Proving the ground-state spin of a seven-site cluster with 11 bonds as the repulsion varies

The seven sites have one orbital each, and the 11 bonds are 1–2–…–7, 1–5, 1–7, 3–5, 4–7 and 5–7. The Hamiltonian is H = −t Σ hᵢⱼ + U Σ nᵢ↑nᵢ↓ + V Σ (nᵢ − 1)(nⱼ − 1), where hᵢⱼ = Σσ (c†ᵢσ cⱼσ + h.c.) hops along a bond. Here t = 1 and V = 2 on the bonds, so energies are in units of t.

E(S) is the finite model's lowest energy with four electrons and total spin S. Which spin is lowest at each point of 3 ≤ U ≤ 8?

Lower bounds are rounded down, intervals where the spin is proved are rounded inwards, and those that contain a crossing outwards. Percentages come from the printed intervals.

The one-electron levels are −3.406, −1.057, −0.653, 0.241, 0.905, 1.767 and 2.203, so four free electrons close a shell below a gap of 0.404. Values on a grid prove nothing in between, but each E is a minimum of functions linear in U, and so is concave. It therefore lies above the chord through any two lower bounds, between their points, and below the straight line ⟨H(U)⟩ of any one trial state, whose slope is that state's number of doubly occupied sites. The lower bounds below come from verified Cholesky factorizations (the numbers of multiplets are 196 for S = 0 and 210 for S = 1; 0.1 s in all), and the lines from the lowest state at each point, rounded upwards.

U | E(0) ≥ | line above E(0) | E(1) ≥ | line above E(1) | other spins ≥
3 | −7.0279 | −9.2747 + 0.749U | −6.8241 | −8.7244 + 0.6335U | −2.9182
4.5 | −6.0723 | −8.4066 + 0.5188U | −6.0228 | −7.9398 + 0.4261U | −2.9182
5 | −5.8329 | −8.0312 + 0.4397U | −5.8271 | −7.6181 + 0.3583U | −2.9182
5.2 | −5.7479 | −7.8811 + 0.4103U | −5.7579 | −7.4966 + 0.3344U | −2.9182
6 | −5.4611 | −7.3354 + 0.3125U | −5.5225 | −7.0771 + 0.2592U | −2.9182
8 | −4.9872 | −6.4366 + 0.1812U | −5.1185 | −6.3889 + 0.1589U | −2.9182

The lines above E(1) from U = 6 and 8 meet at U ≈ 6.8614, at a height of −5.2986. The nearest rival chord, under E(0), is at −5.2570 there and clears both ends too, so S = 1 on that whole interval. Between U = 5 and 5.2, the chord under E(1) minus the line −8.0312 + 0.4397U above E(0) goes from 0.0056 to −0.01314, which gives S = 0 from 5 up to 5.059. Between U = 5.2 and 5, the chord under E(0) minus the line −7.4966 + 0.3344U above E(1) goes from 0.00982 to −0.0083, which gives S = 1 from 5.2 down to 5.092. The points were chosen one at a time, each near the middle of a long stretch that was still open. Using every interval's chords and the lines from its two ends, they decide this much:

point added | proved | share of the range left open
3 and 8 | S = 0 on (3, 3.49); S = 1 on (7.48, 8) | 80%
6 | S = 0 on (3, 3.64); S = 1 on (5.77, 8) | 43%
5 | S = 0 on (3, 3.81) and (4.91, 5.04); S = 1 on (5.47, 8) | 31%
4.5 | S = 0 on (3, 5.04); S = 1 on (5.47, 8) | 8.6%
5.2 | S = 0 on (3, 5.059); S = 1 on (5.092, 8) | 0.66%

The singlet and the triplet cross somewhere in 5.059 ≤ U ≤ 5.092. At U = 5 their lines' slopes are 0.4397 and 0.3583, so raising U favours the triplet.